Proving the ground-state spin of two spin-1/2 ions bridged by a radical ligand as the crystal field varies

The cluster has five orbitals and three electrons, with model parameters in eV:
- ions A and B: orbitals d₁ and d₂ at ε = −4, with d₁ raised by 0.5; U = 8, J = 1
- ligand L: orbital π at ε = −0.5; U = 3
Each atom has Σ εᵢnᵢ + U Σ nᵢ↑nᵢ↓, plus Kanamori's (U − 5J/2)nᵢnⱼ − 2J Sᵢ·Sⱼ + J(c†ᵢ↑c†ᵢ↓cⱼ↓cⱼ↑ + h.c.) for each pair of its orbitals. The hopping −t Σσ (c†ᵢσ cⱼσ + h.c.) has t = 0.5 for A(d₁)–L(π) and B(d₁)–L(π).

Let H(λ) be this Hamiltonian with λ eV added to the levels of A(d₂) and B(d₂). E(S) is the finite model's lowest energy with three electrons and total spin S. Which spin is lowest at each point of 0 ≤ λ ≤ 1?

Lower bounds are rounded down (after a tiny safety margin that can shift even round values), intervals where the spin is proved are rounded inwards, and those that contain a crossing outwards. Percentages come from the printed intervals.

Values on a grid prove nothing in between, but each E is a minimum of functions linear in λ, and so is concave. It therefore lies above the chord through any two lower bounds, between their points, and below the straight line ⟨H(λ)⟩ of any one trial state, whose slope is that state's occupation of the raised orbitals. The lower bounds below come from verified Cholesky factorizations (the numbers of multiplets are 40 for S = 1/2 and 10 for S = 3/2; 0.07 s in all), and the lines from the lowest state at each point, rounded upwards.

λ | E(1/2) ≥ | line above E(1/2) | E(3/2) ≥ | line above E(3/2)
0 | −8.7002 | −8.7001 + 2.0001λ | −8.7248 | −8.7247 + 2.0001λ
0.3 | −8.1002 | −8.7001 + 2.0001λ | −8.1248 | −8.7247 + 2.0001λ
0.4 | −7.9002 | −8.7001 + 2.0001λ | −7.9248 | −8.7247 + 2.0001λ
0.435 | −7.8482 | −8.2836 + 1.0014λ | −7.8548 | −8.7247 + 2.0001λ
0.5 | −7.7831 | −8.2836 + 1.0013λ | −7.7248 | −8.7247 + 2.0001λ
1 | −7.7695 | −7.7708 + 0.0015λ | −7.5001 | −7.4999 + 0.0001λ

The lines above E(1/2) from λ = 0.5 and 1 meet at λ ≈ 0.5129, at a height of −7.7700. The rival chord, under E(3/2), is at −7.7190 there and clears both ends too, so S = 1/2 on that whole interval. Between λ = 0.435 and 0.5, the chord under E(1/2) minus the line −8.7247 + 2.0001λ above E(3/2) goes from 0.0064565 to −0.05845, which gives S = 3/2 from 0.435 up to 0.44146. Between λ = 0.5 and 0.435, the chord under E(3/2) minus the line −8.2836 + 1.0013λ above E(1/2) goes from 0.05815 to −0.0067655, which gives S = 1/2 from 0.5 down to 0.44178. The points were chosen one at a time, each near the middle of a long stretch that was still open. Using every interval's chords and the lines from its two ends, they decide this much:

point added | proved | share of the range left open
0 and 1 | S = 3/2 on (0, 0.02); S = 1/2 on (0.78, 1) | 76%
0.5 | S = 3/2 on (0, 0.14); S = 1/2 on (0.45, 1) | 31%
0.3 | S = 3/2 on (0, 0.359); S = 1/2 on (0.442, 1) | 8.3%
0.4 | S = 3/2 on (0, 0.429); S = 1/2 on (0.442, 1) | 1.3%
0.435 | S = 3/2 on (0, 0.44146); S = 1/2 on (0.44178, 1) | 0.032%

The quartet and the doublet cross somewhere in 0.44146 ≤ λ ≤ 0.44178. At λ = 0.435 their lines' slopes are 2.0001 and 1.0014, so raising λ favours the doublet.